Quantum Max Cut on a graph with 6 vertices and 8 edges, with weights

On 6 qubits, hᵢⱼ = (1 − SWAPᵢⱼ)/2 projects on a singlet. Bound the top eigenvalue λ of Σ w hᵢⱼ over the 8 edges:
w = 3 on 1–2, 4–5, 4–6, 5–6
w = 2 on 3–4
w = 1 on 2–3, 2–5, 2–6

Bounds are rounded outwards (lower ones down, upper ones up). Percentages come from the printed bounds, and the share of λ that the matching achieves is rounded down.

Any state's score bounds λ from below. A maximum cut, {1,3,5,6} | {2,4}, misses 5–6, and scores 14/2 as a product state. Singlets on the matching 1–2, 3–4, 5–6 leave 1/4 on the other edges, and score 8 + 9/4 = 10.25.

From above, a star of d edges has Σh ≤ (d+1)/2, so the positive parts of 2⟨h⟩ − 1 form a fractional matching. Its dual, yᵢ + yⱼ ≥ w with y = 2 on {1,4,5} and 1 on {2,6} (0 elsewhere), gives λ ≤ (17 + 8)/2 = 12.5.

Squares of Hermitian operators are nonnegative, and expand by h² = h and {hᵢⱼ, hᵢₖ} = (hᵢⱼ + hᵢₖ − hⱼₖ)/2.
  (5 − 4h₁₂ − (h₂₃ + h₂₅ + h₂₆))² = 25 − 18h₁₂ − 6(h₂₃ + h₂₅ + h₂₆) − 2(h₁₃ + h₁₅ + h₁₆) − 0.5(h₃₅ + h₃₆ + h₅₆), weight 9
  (5 − 4h₃₄ − (h₄₅ + h₄₆))² = 25 − 20h₃₄ − 6.5(h₄₅ + h₄₆) − 2(h₃₅ + h₃₆) − 0.5h₅₆, weight 1
  (3 − 2(h₄₅ + h₄₆ + h₅₆))² = 9 − 6(h₄₅ + h₄₆ + h₅₆), weight 26
The weighted sum is ≥ 0, with constant 9×25 + 25 + 26×9 = 484. Dropping non-edges, each coefficient of −h should reach 54w:
  1–2: 9×18 = 162
  2–3: 9×6 = 54
  2–5, 2–6: 9×6 = 54
  3–4: 20, short by 88
  4–5, 4–6: 6.5 + 26×6 = 162.5
  5–6: 9×0.5 + 0.5 + 26×6 = 161, short by 1
Since h ≤ 1, λ ≤ (484 + 89)/54 < 10.6112.

Diagonalization certifies 10.29128 ≤ λ ≤ 10.29129. Measured from the lower end, the stars are 21% off and these squares 3.1%. At level k of a hierarchy, a semidefinite program finds the best sum of squares of degree-k polynomials in Paulis or swaps:
  Pauli level 1 (11 moments): λ ≤ 13.0001, 26% off
  swap level 1 (38 moments): λ ≤ 10.29129, <0.001% off
  Pauli level 2 (38 moments): λ ≤ 10.29129, <0.001% off
  swap level 2 (47 moments, 0.2 s): λ ≤ 10.29129, <0.001% off

Total spin 3 scores 0. For each lower total spin S, the top eigenvalue, and its bound from swap level 1 with ⟨hS²⟩ = S(S+1)⟨h⟩ imposed:
  S = 2, irrep [5,1], dimension 6 − 1 = 5: x/2 ≈ 5.632, where x⁴ − 24x³ + 187x² − 532x + 468 = 0; bound 5.632
  S = 1, irrep [4,2], dimension 15 − 6 = 9: 9.436; bound 9.437
  S = 0, irrep [3,3], dimension 20 − 15 = 5: x/2 ≈ 10.291, where x² − 32x + 235 = 0; bound 10.292
Only S = 0 has a bound reaching λ.

By the printed squares alone, the matching achieves 10.25/10.6112 ≥ 96.5% of λ.